Effective mass along ∇z from the ground state's density, in a tetragonal lattice with space group P4

In the infinite continuum, H = −∇² + (∇²√ρ)/√ρ has ground state √ρ, where

ρ = 1 − 0.25 C₁ + 0.2 C₂ − 0.2 C₃
C₁ = cos z
C₂ = cos x sin z + cos y sin z
C₃ = cos(2x + y) + cos(x − 2y)

The coordinates are the phases of the reciprocal basis vectors, in which ∇² = ∂x² + ∂y² + 1.5∂z². For small k along ∇z the lowest band is φ|k|². Bound φ = m/m*, which is also a mean-field condensate's superfluid fraction at this density.

Bounds are rounded outwards (lower ones down, upper ones up). Percentages come from the printed numbers.

For periodic u, the state √ρ exp(iκ(z + u)) has energy κ²J, where J = ⟨ρ|∇(z + u)|²⟩ is a mean over the cell. The best u is exact to order κ², so φ = min J/1.5. Subdividing the cell proves 0.12 ≤ ρ ≤ 1.88, so φ ≥ 0.12. By Cauchy–Schwarz, any conserved current also gives a lower bound. A uniform one gives φ ≥ 1/⟨1/ρ⟩ ≥ 0.88, and straight streamlines (Leggett) the mean of each line's harmonic mean, φ ≥ 0.94. At fixed z, ρ averages to 1 − 0.25 cos z, so the best u(z) gives the harmonic mean of that, φ ≤ 0.969.

Any u has a residual r = ∇·ρ∇(z + u), and correcting it would lower J by exactly ⟨r (−∇·ρ∇)⁻¹ r⟩. Replacing ρ there by its extremes puts the minimum between J − R/0.12 and J − R/1.88, where R = ⟨r (−∇²)⁻¹ r⟩. These twelve waves are needed, with −∇²f = tf:

wave | t | mean square
f₁ = sin z | 1.5 | 1/2
f₂ = cos x cos z + cos y cos z | 2.5 | 1/2
f₃ = cos x + cos y | 1 | 1
f₄ = cos x cos y cos z | 3.5 | 1/8
f₅ = cos 2x cos z + cos 2y cos z | 5.5 | 1/2
f₆ = sin 2z | 6 | 1/2
f₇ = cos(2x + y) sin z + cos(x − 2y) sin z | 6.5 | 1/2
f₈ = cos x cos 2z + cos y cos 2z | 7 | 1/2
f₉ = cos x cos y sin 2z | 8 | 1/8
f₁₀ = cos 2x cos 2y cos z | 9.5 | 1/8
f₁₁ = cos 2x sin 2z + cos 2y sin 2z | 10 | 1/2
f₁₂ = cos(3x + y) cos z + cos(x − 3y) cos z | 11.5 | 1/2

∇z·∇C₁ = −1.5 f₁, ∇z·∇C₂ = 1.5 f₂ and ∇z·∇C₃ = 0. So u = 0 has r = 0.375 f₁ + 0.3 f₂ and R = 0.375²×(1/2)/1.5 + 0.3²×(1/2)/2.5 ≈ 0.06488, giving 0.639 ≤ φ ≤ 0.977, which gains nothing from below. Next vary u in f₁ and f₂.

−∇·(C₁∇f₁) = (3/2) f₆
−∇·(C₂∇f₁) = −(3/2) f₈
−∇·(C₃∇f₁) = (3/2) f₇
−∇·(C₁∇f₂) = (1/2) f₃ + 2 f₈
−∇·(C₂∇f₂) = (3/2) f₆ + 4 f₉ + (5/4) f₁₁
−∇·(C₃∇f₂) = (1/2) f₄ + (3/4) f₅ + (7/2) f₁₀ + (9/4) f₁₂

With coefficients c₁ and c₂, J = 1.5 − 0.375 c₁ − 0.3 c₂ + 0.75 c₁² + 1.25 c₂². Near its minimum, u = 0.25 f₁ + 0.12 f₂ has J ≈ 1.4351 and
r = 0.015 f₃ + 0.012 f₄ + 0.018 f₅ + 0.05775 f₆ + 0.075 f₇ + 0.135 f₈ − 0.096 f₉ + 0.084 f₁₀ − 0.03 f₁₁ + 0.054 f₁₂.
Then R ≈ 0.00268 (its largest parts being 49% from f₈, 16% from f₇ and 10% from f₆), so 0.941 ≤ φ ≤ 0.956. The best u has the symmetry of ∇z·∇ρ, and all such waves up to a cutoff give:

symmetrized waves in u | J/1.5 ≤ | φ ≥ | φ ≤ | width/(1 − φ) | time
6 with t ≤ 2.5 | 0.957 | 0.942 | 0.956 | 31% | 14 ms
15 with t ≤ 6 | 0.957 | 0.944 | 0.956 | 26% | 12 ms
37 with t ≤ 11 | 0.9550 | 0.9533 | 0.9549 | 3.5% | 1 ms
83 with t ≤ 19.5 | 0.95471 | 0.95454 | 0.95470 | 0.35% | 12 ms
185 with t ≤ 35 | 0.954684 | 0.954666 | 0.954683 | 0.038% | 15 ms
410 with t ≤ 60 | 0.9546804 | 0.9546786 | 0.9546803 | 0.0038% | 38 ms

So 1.0474710 ≤ m*/m ≤ 1.0474730. Second order in ρ − 1 gives 1 − 0.06488/1.5, which is provably too high, by about 4.6% of 1 − φ. Along ∇x, φ lies in [0.9742, 0.9744], so that direction is lighter.

Changing the modulation gives:

ρ | second order | certified φ
1 − 0.125 C₁ + 0.1 C₂ − 0.1 C₃ | 0.9892 | [0.9890, 0.9891]
1 + 0.2 C₂ − 0.2 C₃ | 0.9880 | [0.9875, 0.9876]
1 − 0.25 C₁ − 0.2 C₃ | 0.9688 | [0.9678, 0.9679]
1 − 0.25 C₁ + 0.2 C₂ | 0.9568 | [0.9553, 0.9554]